Making a bootstrap see the offset charge of a loop of three Josephson junctions

Superconducting islands 1 and 2 and the ground, 0, are joined by the junctions 1–0 (area 0.75), 1–2 and 2–0. A junction of the default area, 1, has capacitance C and Josephson energy 0.25, in units of e²/2C. A further capacitance C joins each of 1–0 and 2–0. H = 4(n − g)ᵀc⁻¹(n − g) + V, where c is the capacitance matrix in units of C, nⱼ = −i ∂/∂φⱼ counts Cooper pairs, with no cut-off, the offset charges are g = (0.5, 0.25), and
  V = −0.1875 cos φ₁ − 0.25 cos φ₂ − 0.25 cos(φ₁ − φ₂).
Bound the ground energy E₀.

Bounds, including those on the charging energy, ε and the shift, are rounded outwards (lower ones down, upper ones up). Gaps and percentages come from the printed numbers.

Here c = [2.75, −1; −1, 3], so the charging energy at g = 0 is (48n₁² + 32n₁n₂ + 44n₂²)/29. With the offsets it is (192n₁² + 128n₁n₂ + 176n₂² − 224n₁ − 152n₂ + 75)/116. With uⱼ = exp(iφⱼ), n − g has the same commutators as n, so squares alone can't prove more than the ground energy at g = 0. But charges are integers, which makes each of these products P nonnegative:
  n₁(n₁ − 1), n₂(n₂ − 1), (n₁ + n₂)(n₁ + n₂ − 1), (n₁ − n₂)(n₁ − n₂ − 1)

Subtracting
  1.1n₁(n₁ − 1) + 0.2n₂(n₂ − 1)
leaves the charging energy (322n₁² + 640n₁n₂ + 764n₂² − 482n₁ − 644n₂ + 375)/580, which is at least 0.3092 for all real n. Its offset can only raise the energy, so E₀ ≥ 0.3092 + min ε, where ε is the local energy of any exp F under (161n₁² + 320n₁n₂ + 382n₂²)/290 + V. Take
  F = 0.31 cos φ₁ + 0.14 cos φ₂ + 0.28 cos(φ₁ − φ₂)
  ∂₁F = −0.31 sin φ₁ − 0.28 sin(φ₁ − φ₂)
  ∂₂F = −0.14 sin φ₂ + 0.28 sin(φ₁ − φ₂)
  ε = (−404425 − 263348 cos φ₁ − 382136 cos φ₂ + 154721 cos 2φ₁ + 138880 cos(φ₁ + φ₂) − 340080 cos(φ₁ − φ₂) + 74872 cos 2φ₂ + 1736 cos(2φ₁ − φ₂) + 174048 cos(φ₁ − 2φ₂) + 174832 cos(2φ₁ − 2φ₂))/5800000
A sum of squares proves ε ≥ −0.2, so E₀ ≥ 0.1092. On the charge states (0, 0), (0, 1), (1, −1), (1, 0), (1, 1),
  H = [75/116, −0.125, −0.125, −0.09375, 0; −0.125, 99/116, 0, −0.125, −0.09375; −0.125, 0, 243/116, −0.125, 0; −0.09375, −0.125, −0.125, 43/116, −0.125; 0, −0.09375, 0, −0.125, 195/116],
and the vector (0.38, 0.31, 0.09, 1, 0.11) gives E₀ ≤ 0.270.

Level L imposes ⟨O†O⟩ ≥ 0 on products of up to L of V's exponentials, or up to L − 1 and one charge, and ⟨O†PO⟩ ≥ 0 on products of up to L − 1. The duals are checked exactly. The gap is the distance to the best upper bound, relative to the shift E₀(g) − E₀(0) ≈ 0.311.

L | free moments | lower bound without P | with P | gap | seconds
1 | 20 | −0.11 | 0.12 | 0.45 | 0.04
2 | 98 | −0.0524 | 0.2560 | 0.010 | 0.5
3 | 248 | −0.051789 | 0.259173 | 1.0×10⁻⁴ | 8

A trial state with all |nⱼ| ≤ 15 gives E₀ ≤ 0.259204. At g = 0, the last bound without P and a similar trial state put E₀(0) in [−0.051789, −0.051786], so the shift lies in [0.310959, 0.310993].

kept at level 2 (selected cases) | lower bound | part of the full gain
no P | −0.0524 | 0%
only ⟨P⟩ ≥ 0 | 0.1977 | 81.1%
only single islands' P | 0.2447 | 96.3%
only P = n₁(n₁ − 1) | 0.2136 | 86.3%
only P = n₂(n₂ − 1) | 0.0225 | 24.3%
only P = (n₁ + n₂)(n₁ + n₂ − 1) | 0.0085 | 19.7%
everything | 0.2560 | 100%

The last optimum without P has ⟨n⟩ = g, and its least ⟨P⟩ is ⟨n₁(n₁ − 1)⟩ = −0.23, which no integer charge allows.

As the first offset varies, with the products P shifted to follow it:

g₁ | E₀, from level 2 and a trial state
0 | [0.0323, 0.0335]
0.2 | [0.1374, 0.1394]
0.4 | [0.2914, 0.2954]
0.6 | [0.1693, 0.1713]
0.8 | [0.0438, 0.0451]